The quadrupole moment Θ_zz of H₃CS⁻ from energy bounds alone

H₃CS⁻ has C–S in that order along the threefold axis z, and one H in the yz plane. It has C–H = 1.12 Å, C–S = 1.83 Å and ∠HCS = 114°. Ĥ is the Coulomb Hamiltonian of 6 electrons (20 more are frozen) in 8 orbitals: 7a₁² 3e⁴ of Hartree–Fock (RHF) in aug-cc-pVDZ, and the span of their 5 most occupied MP2 natural virtuals. Its rounded integrals define a finite-basis problem, not the continuum one. Energies are in mEh, with totals counted from E(RHF) = −437.151 Eh. The Fock levels are 7a₁ −239 (56% on S), 3e −85 (95% on S), 8a₁ 574, 4e 775 and 5e 841. Percentages are uncertified weights of orbitals on sets of like atoms and, below, of vectors in excitations i → a of the RHF determinant (only the largest are listed).

ψ is the lowest of 606 ¹A′ states (in Cs), and A is the quadrupole moment Θ_zz, ½Σq(3z² − r²) over all charges q, about the centre of nuclear charge (in ea₀²). Operators are projected on these states. Enclose ⟨A⟩ in ψ from the concavity of the lowest energy of Ĥ + λA, using a sharp floor under the second level and these trial states, found anew at each λ in fixed orbitals: configuration interaction truncated by excitation rank. Bounds are rounded outwards. Widths are taken from the printed bounds; other table entries, intermediate steps and diagnostics use unrounded values.

As exceptions, the worked example's bounds on ⟨A⟩, its δ, each λ* and ratios quoted in the text come from the printed numbers. The Ritz bound U is rounded up, and Temple's L down.

Shell by shell, RHF gives 13.549 (nuclei and frozen electrons) − 2×5.010 (7a₁) − 4×1.201 (3e) ≈ −1.28. A's spectrum lies between A₋ = −10.4 and A₊ = 15.6. With ψ as a trial state, the lowest ¹A′ level of Ĥ + λ(A + 1.3) obeys E₀(λ) ≤ E₀(0) + λ(⟨A⟩ + 1.3). So ⟨A⟩ is enclosed by a Ritz bound U ≥ E₀(0) and Temple's L = E − σ²/(β − E) ≤ E₀(±λ), where E and σ are a trial state's mean energy and spread. β is the second level (at λ = 0, 96% 3e → 8a₁) rounded down, and is proved by an untimed Cholesky factorization after lifting the lowest state. λ is in mEh per ea₀².

CISDT (239 functions) has U = −72.7. At λ = 50, L = −107.49 − 64.964²/(141 + 107.49) ≈ −124.5, so ⟨A⟩ ≥ −1.3 + (−124.5 + 72.7)/50 ≈ −2.4. At λ = −50, L = −116.57 − 63.550²/(360 + 116.57) ≈ −125.1, so ⟨A⟩ ≤ −1.3 + (−72.7 + 125.1)/50 ≈ −0.2.
λ | E | σ | β | L | ⟨A⟩
−200 | −911.6 | 225 | −987 | none | –
−100 | −235.2 | 67.3 | 26 | −252.6 | ≤ 0.5
−50 | −116.6 | 63.6 | 360 | −125.1 | ≤ −0.2
−20 | −80.9 | 75.3 | 329 | −94.8 | ≤ −0.1
−10 | −75.3 | 77.6 | 311 | −90.9 | ≤ 0.6
0 | −72.8 | 78.6 | 289 | −89.9 | –
10 | −73.4 | 78.2 | 265 | −91.5 | ≥ −3.2
20 | −77.3 | 76.3 | 238 | −95.8 | ≥ −2.5
50 | −107.5 | 65.0 | 141 | −124.5 | ≥ −2.4
100 | −217.4 | 55.2 | −71 | −238.3 | ≥ −3.0
200 | −644.9 | 129 | −642 | −6349.6 | ≥ −32.7

Summed over excited states, the uncertified curvature −E₀″(0) is χ = 2×0.612²/546 (68% 7a₁ → 8a₁) + 2×3.28²/767 (65% 3e → 4e) + 2×0.497²/785 (93% 3e² → 8a₁²) + … ≈ 0.0309. If the uncertainty δ = U − L(0) = 17.2 and χ stayed constant, ±λ would give a width of 2δ/λ + χλ, which is least, 2.1, at λ* = √(34.4/0.0309) ≈ 33. Of the actual 2.2, rounding aside, about 74% comes from curvature, 21% from the errors of L and the rest from the error of U.

For each trial space, trying round λ in a range set by λ*, the excitation gap and A's spread, and with the width in units of 0.0684, the distance from RHF's −1.2752 to the uncertified true −1.2068:
trial | dimension | ms each | δ | λ* | best λ tried | lower | upper | width
RHF | 1 | <0.1 | 390 | 160 | ±50 | A₋ | 8 | 270
CISD | 73 | 0.4 | 18 | 34 | ±20 | −2.7 | 0.3 | 44
CISDT | 239 | 2 | 17 | 33 | ±50 | −2.4 | −0.2 | 32
CISDTQ | 464 | 9 | 0.24 | 3.9 | ±5 | −1.33 | −1.07 | 3.8
CISDTQ5 | 578 | 16 | 0.14 | 3.0 | ±2 | −1.31 | −1.10 | 3.1

From CISDT to CISDTQ5, δ shrinks 120-fold and the width 10-fold. Every interval contains the RHF value, −1.275, so the direction of the correlation shift is not decided. ⟨A⟩ is negative, as CISDT is the first to prove. Of the uncertified shift, 0.0684, changes of occupation (chiefly 7a₁ −0.032, 3e −0.070, 8a₁ +0.032, 4e +0.032 and 5e +0.037) supply 0.0757. The other −0.0073 is off-diagonal, A_pq times the density matrix, with its largest terms from 7a₁–8a₁ (2×1.26×(−0.0302) ≈ −0.076) and 3e–4e (4×1.83×0.00918 ≈ 0.067).

Varying C–S, with new orbitals but λ kept near its best value above, CISDTQ5 gives:
C–S | RHF value | β − U | δ | λ | lower | upper
1.60 Å | −1.817 | 438 | 0.090 | ±2 | −1.89 | −1.75
1.83 Å | −1.275 | 364 | 0.14 | ±2 | −1.31 | −1.10
2.10 Å | −1.105 | 258 | 0.28 | ±5 | −1.10 | −0.71
2.50 Å | −1.726 | 138 | 0.85 | ±5 | −1.64 | −0.82
2.90 Å | −3.308 | 79 | 2.2 | ±5 | −3.1 | −1.5